The 0–0 Franck–Condon factor for ¹¹B²⁸Si⁻ → ¹¹B²⁸Si

In the photodetachment of ¹¹B²⁸Si⁻, each electronic state has a vibrational Hamiltonian H = −B d²/dρ² + V on ρ = r/rₑ > 0, where r is the bond length and z = 1 − 1/ρ. In cm⁻¹, for the reduced mass 7.9004 u, without rotation or electron spin:

¹¹B²⁸Si⁻ (³Π): rₑ = 1.875 Å, B = 0.6069, V = 261700z² − 247000z³ − 390000z⁴ + 132000z⁵ + 4800000z⁶, fitted to CCSD(T)/def2-TZVPPD energies from 1.61 to 2.28 Å.
¹¹B²⁸Si (⁴Σ⁻): rₑ = 1.92 Å, B = 0.5788, V = 238200z² − 256000z³ − 245000z⁴ + 222000z⁵ + 3100000z⁶, fitted to CCSD(T)/def2-TZVPP energies from 1.66 to 2.37 Å.

Outside those ranges each V is only made to keep a single well. These rounded numbers define the problem. Use energy bounds to enclose q, the squared overlap in r of the two exact ground states. All claims are about this model, not about experiment.

Bounds, including any figure marked "at least", are rounded outwards (lower ones down, upper ones up), with Eckart's ε − L and α rounded up, and β − L down. Percentages, ratios and ⟨V⟩ (as ε less the kinetic energy) come from the printed numbers, but ε − L for several functions does not.

If a trial state has energy ε, and L ≤ E₀ and ε < β ≤ E₁, then Eckart's inequality limits its angle α from the ground state: sin²α ≤ (ε − L)/(β − L), in radians. A better L is Temple's, ε − σ²/(β − ε), where σ² is the energy variance. Kratzer's potential D(z − η)² supplies a first L, and β, through its levels D(1 − η)²(1 − g/n²), with g = D/B and n = v + ½ + √(g + ¼).

For ¹¹B²⁸Si⁻, V ≥ 194800(z − 0.00034)² − 0.09 (g = 320980) gives L = 343.2, and V ≥ 195000(z − 0.001)² − 1 gives β = 1025. The state ρ^654.7 exp(−653ρ) has kinetic energy 0.6069·653²/1308.4 = 197.789 and ⟨V⟩ ≈ 199.198, so ε ≤ 396.987. Then sin²α ≤ 53.8/681.8, and α ≤ 0.285. Its energy variance is 160.4, so Temple's bound is L = 396.730, which gives sin²α ≤ 0.257/628.2 and α ≤ 0.0203. On a grid, uncertified, α = 0.0054.

For ¹¹B²⁸Si, V ≥ 170800(z − 0.00033)² − 0.07 (g = 295090) gives L = 313.8, and V ≥ 171000(z − 0.001)² − 1 gives β = 937.1. The state ρ^639.8 exp(−638ρ) has kinetic energy 0.5788·638²/1278.6 = 184.262 and ⟨V⟩ ≈ 185.645, so ε ≤ 369.907. Then sin²α ≤ 56.2/623.3, and α ≤ 0.305. Its energy variance is 184.6, so Temple's bound is L = 369.581, which gives sin²α ≤ 0.326/567.5 and α ≤ 0.0240. On a grid, uncertified, α = 0.0062.

In r the trial states decay as exp(−348.26667r) and exp(−332.29167r), and peak at 1.8799 and 1.9254 Å. With I(n, k) = Γ(n)/kⁿ their overlap is

I(1295.5, 680.55834)/√(I(1310.4, 696.53334)·I(1280.6, 664.58334)) ≈ 0.91127 ≈ cos 0.42443.

Angles between states obey the triangle inequality, so with Temple's bounds the exact states are 0.42443 ± 0.0443 apart, and 0.795 ≤ q ≤ 0.863. The table's later rows mix in neighbouring powers of ρ, equally on both sides, and θ is the angle between the two trial states.

functions | L from | ε − L of ¹¹B²⁸Si⁻ | α of ¹¹B²⁸Si⁻ | ε − L of ¹¹B²⁸Si | α of ¹¹B²⁸Si | θ | q | width/0.830885 | time
1 | Kratzer | 53.8 | 0.285 | 56.2 | 0.305 | 0.4244 | [0.27, 1.00] | 88% | –
1 | Temple | 0.257 | 0.0203 | 0.326 | 0.0240 | 0.42443 | [0.795, 0.863] | 8.2% | 6 ms
3 | Temple | 0.256 | 0.0202 | 0.325 | 0.0240 | 0.42440 | [0.796, 0.863] | 8.1% | 9 ms
5 | Temple | 9.68×10⁻⁵ | 0.000393 | 0.000193 | 0.000584 | 0.4238305 | [0.8301, 0.8317] | 0.19% | 10 ms
7 | Temple | 9.72×10⁻⁶ | 0.000125 | 1.04×10⁻⁵ | 0.000136 | 0.4238296 | [0.83067, 0.83107] | 0.048% | 20 ms
9 | Temple | 2.72×10⁻⁸ | 6.59×10⁻⁶ | 9.07×10⁻⁸ | 1.27×10⁻⁵ | 0.42382957 | [0.830855, 0.830885] | 0.0036% | 30 ms

Three functions gain almost nothing over one. From 1 to 9 functions the sum of Temple's two gaps shrinks 4900000-fold, but that of the angles, which go as their square roots, only 2300-fold. In the last row ¹¹B²⁸Si contributes 66% of the total. Harmonic states exp(−a(r − rₑ)²/2), with a₁ = 186.784 and a₂ = 174.022 Å⁻² and centres 0.045 Å apart, would give q = [2√(a₁a₂)/(a₁ + a₂)]·exp(−0.045²a₁a₂/(a₁ + a₂)) ≈ 0.83272, too high by at least 0.0018. Since q > ½, no other level of ¹¹B²⁸Si can take a larger share than v = 0. The nine functions put the zero-point energies in [396.91812, 396.91813] and [369.82330, 369.82331], so it changes by an amount in [−27.09483, −27.09481] cm⁻¹.

Gaps and ratios use the printed bounds unless stated. Intermediate decimals and uncertified values are each rounded from full precision.